Eight impenetrable particles of unequal masses

Point particles of masses 3, 3, 3, 1, 3, 3, 3 and 6 keep that order in a hard box of length 1. H = −Σ(1/mᵢ)∂ᵢ², and ψ vanishes at every contact, so this is a billiard in an 8-simplex. Bound its ground energy E, in units of π².

Bounds are rounded outwards (lower ones down, upper ones up). Percentages come from the printed bounds.

Equal masses m are free fermions with E = 204/m, and adding mass lowers E, so 34 ≤ E ≤ 204.

Let s₀, …, s₈ be the gaps. Their product φ is positive, and its local energy Hφ/φ, whose minimum is a lower bound (Barta), is 2/(3s₀s₁) + 2/(3s₁s₂) + 2/(3s₂s₃) + 2/(s₃s₄) + 2/(3s₄s₅) + 2/(3s₅s₆) + 2/(3s₆s₇) + 1/(3s₇s₈). Apply AM–GM with the weights (6, 4, 4, 8, 4, 5, 4, 5)/40. The resulting monomial is least at s = (6, 10, 8, 12, 12, 9, 9, 9, 5)/80, so π²E ≥ 8×40³/(5⁵·6⁶·8¹⁶·9²⁷·10¹⁰·12⁴⁰·15⁵·18⁶·30⁵)^(1/40), or E ≥ 45.33.

Dropping the kinetic energy of every (k + 1)-th particle turns it into a wall that may stand anywhere. A block between walls costs e/length², and by Hölder the blocks together cost at least (Σ∛e)³. Unequal blocks are triangles and tetrahedra, certified by finite elements. Their e and all cube roots are rounded down.

k | frozen particles | blocks' masses and e | cost
1 | 1, 3, 5, 7 | (3) 1/3; (1) 1; (3) 1/3; (6) 1/6 | (0.693 + 1 + 0.693 + 0.550)³ ≥ 25.30
1 | 2, 4, 6, 8 | (3) 1/3; (3) 1/3; (3) 1/3; (3) 1/3 | (0.693 + 0.693 + 0.693 + 0.693)³ ≥ 21.30
2 | 1, 4, 7 | (3, 3) 5/3; (3, 3) 5/3; (6) 1/6 | (1.185 + 1.185 + 0.550)³ ≥ 24.89
2 | 2, 5, 8 | (3) 1/3; (3, 1) 3.111; (3, 3) 5/3 | (0.693 + 1.459 + 1.185)³ ≥ 37.15
2 | 3, 6 | (3, 3) 5/3; (1, 3) 3.111; (3, 6) 1.214 | (1.185 + 1.459 + 1.066)³ ≥ 51.06
3 | 1, 5 | (3, 3, 1) 7.330; (3, 3, 6) 3.752 | (1.942 + 1.553)³ ≥ 42.69
3 | 2, 6 | (3) 1/3; (3, 1, 3) 7.028; (3, 6) 1.214 | (0.693 + 1.915 + 1.066)³ ≥ 49.59
3 | 3, 7 | (3, 3) 5/3; (1, 3, 3) 7.330; (6) 1/6 | (1.185 + 1.942 + 0.550)³ ≥ 49.71
3 | 4, 8 | (3, 3, 3) 14/3; (3, 3, 3) 14/3 | (1.671 + 1.671)³ ≥ 37.32

Each particle moves in k of its k + 1 rows, so E ≥ 25.30 + 21.30 ≥ 46.60, E ≥ (24.89 + 37.15 + 51.06)/2 ≥ 56.55 and E ≥ (42.69 + 49.59 + 49.71 + 37.32)/3 ≥ 59.77. From above, try Πsᵃ, with a power a for each gap.

gap | adjacent Σ1/m | a | Σ(1/m)/(2a − 1) | mean s
s₀ | 1/3 | 5/4 | 2/9 | 3.5/35 = 0.100
s₁ | 1/3 + 1/3 = 2/3 | 3/2 | 1/3 | 4/35 = 0.114
s₂ | 1/3 + 1/3 = 2/3 | 3/2 | 1/3 | 4/35 = 0.114
s₃ | 1/3 + 1 = 4/3 | 7/4 | 8/15 | 4.5/35 = 0.129
s₄ | 1 + 1/3 = 4/3 | 7/4 | 8/15 | 4.5/35 = 0.129
s₅ | 1/3 + 1/3 = 2/3 | 3/2 | 1/3 | 4/35 = 0.114
s₆ | 1/3 + 1/3 = 2/3 | 3/2 | 1/3 | 4/35 = 0.114
s₇ | 1/3 + 1/6 = 1/2 | 5/4 | 1/3 | 3.5/35 = 0.100
s₈ | 1/6 | 1 | 1/6 | 3/35 = 0.086

With Σ(2a + 1) = 35 and the fourth column's sum, Dirichlet's integral gives π²E ≤ 34×33×(281/90)/4. A polynomial factor improves on it:

degree | terms | E ≤ | excess over 59.77 | time
0 | 1 | 88.74 | 48% | 4 ms
1 | 9 | 86.52 | 45% | 5 ms
2 | 45 | 80.97 | 35% | 8 ms
3 | 165 | 78.83 | 32% | 40 ms

So 59.77 ≤ E ≤ 78.83, where the lower bound is that of k = 3. The last trial state has the mean gaps (0.090, 0.112, 0.114, 0.142, 0.142, 0.114, 0.112, 0.101, 0.073).